Sums of squares for the gap of a qutrit chain with a matrix-product ground state

On an infinite chain with the states |0⟩, |1⟩, |2⟩, Ω has amplitudes ⋯A(s₁)A(s₂)⋯, where
A(0) = [[3,3], [−2,−2]]
A(1) = [[1,−1], [−2,−1]]
A(2) = [[1,2], [−3,−1]]
In H = Σhᵢ, each h projects 2 adjacent sites on the kernel of their density matrix in Ω. Bound the bulk gap Δ.

All bounds are rounded outwards (lower ones down, upper ones up). The percentage width comes from the printed bounds, as does the percentage after “at least”, which is rounded down.

The entries of A(s₁)A(s₂) give the 2-site states that occur in Ω:
(1,1): 3|00⟩ − 3|01⟩ − 6|02⟩ + 5|10⟩ + 3|11⟩ + 4|12⟩ − |20⟩ − 3|21⟩ − 5|22⟩
(1,2): 3|00⟩ − 6|01⟩ + 3|02⟩ + 5|10⟩ + 3|12⟩ − |20⟩ − 3|21⟩
(2,1): −2|00⟩ + 2|01⟩ + 4|02⟩ − 4|10⟩ + |12⟩ − 7|20⟩ − |21⟩
(2,2): −2|00⟩ + 4|01⟩ − 2|02⟩ − 4|10⟩ + 3|11⟩ − 3|12⟩ − 7|20⟩ + 4|21⟩ − 5|22⟩
They span 4 of 9 dimensions. Products of length 2 span all 2×2 matrices and 3 sites have exactly 4 zero-energy states. So on any longer stretch those differ only by their end indices, and Ω is the infinite chain's only one. The range of h is the orthogonal complement, spanned by these vectors:
2|11⟩ − |12⟩ − |21⟩ + |22⟩
|11⟩ + 2|12⟩ + 2|21⟩ + |22⟩
5|00⟩ + 3|01⟩ + |02⟩
|00⟩ − 4|01⟩ + 2|02⟩ − 7|10⟩ + 3|11⟩ + |12⟩ + 4|20⟩ − |21⟩ − 4|22⟩
3|00⟩ − 3|01⟩ − 6|02⟩ − |10⟩ − 4|11⟩ − 3|12⟩ − 5|20⟩ + 6|22⟩

The transfer map E(X) = ΣA(s)XA(s)ᵀ is [[11,10,10,14], [−11,−8,−10,−7], [−11,−10,−8,−7], [17,9,9,6]] on X₁₁,X₁₂,X₂₁,X₂₂. From (x − 2)(x − 13)(x² + 14x + 50) = 0 its top eigenvalue is λ = 13, with left eigenvector L = [[7,4], [4,6]] and right R = [[49,−28], [−28,47]]. The next in modulus is 7.07e^(±0.95πi), so the correlation length is 1.64.

One site has density matrix [[1560,26,767], [26,1218,−137], [767,−137,2435]]/5213. A single mode Σₓe^(ikx)(Oₓ − ⟨O⟩)Ω is orthogonal to Ω, so Δ is at most its energy f/S, where f and S are the Fourier sums over all x of ⟨O₀†HOₓ⟩ and of the connected Cₓ = ⟨O₀†Oₓ⟩. Cₓ and S come from unrounded values:
O | ⟨O⟩ | C₀, C₁, C₂ | f | k | S | Δ ≤
|0⟩⟨0| | 120/401 | 0.210, −0.0665, 0.0273 | 0.170 − 0.0373 cos k | π | 0.412 | 0.504
|0⟩⟨1| | 2/401 | 0.234, −0.0566, 0.00580 | 0.2478 − 0.1046 cos k | π | 0.3788 | 0.931
|0⟩⟨2| | 59/401 | 0.445, −0.0172, 0.0183 | 0.592 + 0.00772 cos k | π | 0.553 | 1.06
|1⟩⟨0| | 2/401 | 0.299, −0.0566, 0.00580 | 0.362 − 0.0848 cos k | π | 0.444 | 1.01
|1⟩⟨1| | 0.234 | 0.179, −0.00134, 0.000792 | 0.280 − 0.0588 cos k | 0 | 0.177 | 1.25
|1⟩⟨2| | −0.0263 | 0.466, −0.109, 0.0579 | 0.568 − 0.0295 cos k | π | 0.957 | 0.625
|2⟩⟨0| | 59/401 | 0.278, −0.0172, 0.0183 | 0.3419 − 0.01351 cos k | π | 0.3856 | 0.922
|2⟩⟨1| | −0.0263 | 0.233, −0.109, 0.0579 | 0.188 − 0.0657 cos k | π | 0.724 | 0.351
|2⟩⟨2| | 0.467 | 0.249, −0.0703, 0.0305 | 0.2640 − 0.06162 cos k | π | 0.4785 | 0.681
Optimizing a plane wave of one tensor B that replaces the A's on 1, 2, 3, 4, 5 sites (8, 24, 72, 216, 648 parameters, 3 s) gives Δ ≤ 0.1093, 0.1039, 0.1037, 0.1036, 0.1036 at k = π.

Lower bounds. Let εₘ be the least nonzero level of m consecutive terms with open ends. Terms more than 1 apart commute, so their products are ≥ 0, and ‖h‖ ≤ 1. Squaring the block and adding its translates, as Knabe did, then gives Δ ≥ (mεₘ − 1)/(m − 1), which no length below makes positive. Gosset and Mozgunov's weights j(m + 1 − j) on the terms give (25/21)(ε₄ − 1/5) at m = 4. More flexibly, a semidefinite program makes Σᵢⱼhᵢhⱼ/(m − |i − j|) − γΣhᵢ/m + Y⊗1 − 1⊗Y ≥ 0 on the block, where Y acts on the excited states of m − 1 terms, within each class of strings that they connect. Over all translates Y cancels and only distant products are missing, so H² ≥ γH and Δ ≥ γ.
m | largest matrix | εₘ ≥ | Gosset–Mozgunov | unknowns in Y | γ | seconds
2 | 27 | 0.3197 | none | 15 | fails (≈ −0.095) | 0.02
3 | 81 | 0.2649 | none | 276 | 0.0819 | 0.2
4 | 243 | 0.2042 | 0.005 | 3003 | 0.1003 | 9.7

What mattered at m = 3. Each version of that inequality is limited by a worst block state (uncertified), whose products at distance 0, 1, … add up to about the best γ, in units of its energy. With Y = 0 it has 23, 51, 26% of its energy on successive terms, whereas Y forces equal shares.
version | products by distance | γ
Y = 0 | 1.000, −1.101, 0.028 | none
no products beyond distance 1 | 1.0000, −0.9907 | 0.00931
full | 1.0000, −0.9398, 0.0217 | 0.0819

So 0.1003 ≤ Δ ≤ 0.1036, a width of 3.2% of the upper bound. The level ε₄ exceeds Δ by at least 97%. A ring of 9 sites has gap 0.131 (uncertified), but these bounds are for the infinite chain.